Testing the textbook uncertainty estimate for a three-term power-law potential in three dimensions

(a) A particle in three dimensions has H = −∇² + V with V = r⁴ + r/4 − 10/r (ħ²/2m = 1). E₀ is its lowest energy with angular momentum ℓ = 1. The kinetic energy here is at least (25/4)/⟨r²⟩. Let C be the minimum over s > 0 of F = 25/(4s²) + V(s). Prove or refute the claim E₀ ≥ C.
(b) E₀ is its lowest energy with angular momentum ℓ = 2. The kinetic energy here is at least (49/4)/⟨r²⟩. Let C be the minimum over s > 0 of F = 49/(4s²) + V(s). The rest is as in (a).

Bounds, including those on C, are rounded outwards (lower ones down, upper ones up). Gaps and percentages come from the rounded numbers as printed.

(a) Writing ψ = rYf(r), with Y a spherical harmonic, makes f a radial function in 5 dimensions, with ∇²f = f″ + 4f′/r and weight r⁴.

Jensen's inequality would settle it if V were convex in r², but r/4 and −10/r are concave in it. Here F = s⁴ + s/4 − 10/s + 25/(4s²), and
  s²(F + 21/8) = s⁶ + s³/4 + 21s²/8 − 10s + 25/4 = (s − 1)²(s⁴ + 2s³ + 3s² + 17s/4 + 1/8) + 8(s − 7/8)² ≥ 0
while F(1) = 1 + 1/4 − 10 + 25/4 = −5/2 = −2.5. So C is at most that, and at least −21/8 > −2.63.

The state f = e^(−ar) has ⟨rⁿ⁺¹⟩/⟨rⁿ⟩ = (n + 5)/(2a), and kinetic energy a². So ⟨H⟩ = a² + 105/a⁴ + 5/(8a) − 5a, which has a minimum near a = 3.18, and a = 3 gives E₀ ≤ 9 + 35/27 + 5/24 − 15 = −971/216 < −4.49. That is less than C, so the claim is false.

A valid lower bound. For real W(r), integrating ‖f′ + Wf‖² by parts gives H = A†A + U, with A = d/dr + W and U = V + div W − W², where div W = W′ + 4W/r (it is enough to treat f that vanish near r = 0). As A†A ≥ 0, E₀ ≥ inf U, and a number lies under U if the difference can be written with no negative term. With W = a, U = r⁴ + r/4 − a² + (4a − 10)/r, and inf U is largest near a = 2.74. For W = 8/3,
  div W = 32/(3r) and W² = 64/9
  U = r⁴ + r/4 − 64/9 + 2/(3r)
  r(U + 23/4) = r⁵ + r²/4 − 49r/36 + 2/3 = (r − 2/3)²(r³ + 4r²/3 + 4r/3 + 119/96) + (169/864)(r − 10/13)² ≥ 0
so E₀ ≥ −23/4 = −5.75.

So −5.75 ≤ E₀ ≤ −4.49, a gap of 14% of the kinetic energy (9.27). Numerically (uncertified) E₀ ≈ −4.830. On the same scale the lower bound misses it by 9.9%, and the upper by 3.7%. C ≈ −2.550 lies above the numerical E₀ by 25% of that scale.

(b) Writing ψ = r²Yf(r), with Y a spherical harmonic, makes f a radial function in 7 dimensions, with ∇²f = f″ + 6f′/r and weight r⁶.

Jensen's inequality would settle it if V were convex in r², but r/4 and −10/r are concave in it. Here F = s⁴ + s/4 − 10/s + 49/(4s²), and
  s²(F − 5/2) = s⁶ + s³/4 − 5s²/2 − 10s + 49/4 = (s − 6/5)²(s⁴ + 12s³/5 + 108s²/25 + 3581s/500 + 2117/250) + 31s/3125 + 701/12500 ≥ 0
while F(5/4) = 625/256 + 5/16 − 8 + 196/25 = 16601/6400 < 2.60. So C is at most that, and at least 5/2 = 2.5.

The state f = e^(−a²r²/2) has ⟨rⁿ⁺²⟩/⟨rⁿ⟩ = (n + 7)/(2a²) and ⟨r⟩ = 16/(5√π·a), and kinetic energy 7a²/2. So ⟨H⟩ = 7a²/2 + 63/(4a⁴) + 4/(5√π·a) − 32a/(3√π), which has a minimum near a = 1.64, and a = 5/3 gives E₀ ≤ 175/18 + 5103/2500 + 12/(25√π) − 160/(9√π) < 2.01. That is less than C, so the claim is false.

A valid lower bound. For real W(r), integrating ‖f′ + Wf‖² by parts gives H = A†A + U, with A = d/dr + W and U = V + div W − W², where div W = W′ + 6W/r (it is enough to treat f that vanish near r = 0). With W = a, U = r⁴ + r/4 − a² + (6a − 10)/r, and inf U is largest near a = 2.75. For W = 5/2,
  div W = 15/r and W² = 25/4
  U = r⁴ + r/4 − 25/4 + 5/r
  r(U + 1/4) = r⁵ + r²/4 − 6r + 5 = (r − 1)²(r³ + 2r² + 3r + 4) + (1/4)(r − 2)² ≥ 0
so E₀ ≥ −1/4 = −0.25.

So −0.25 ≤ E₀ ≤ 2.01, a gap of 24% of the kinetic energy (9.56). Numerically (uncertified) E₀ ≈ 1.938. On the same scale the lower bound misses it by 23%, and the upper by 0.75%. C ≈ 2.547 lies above the numerical E₀ by 6.4% of that scale.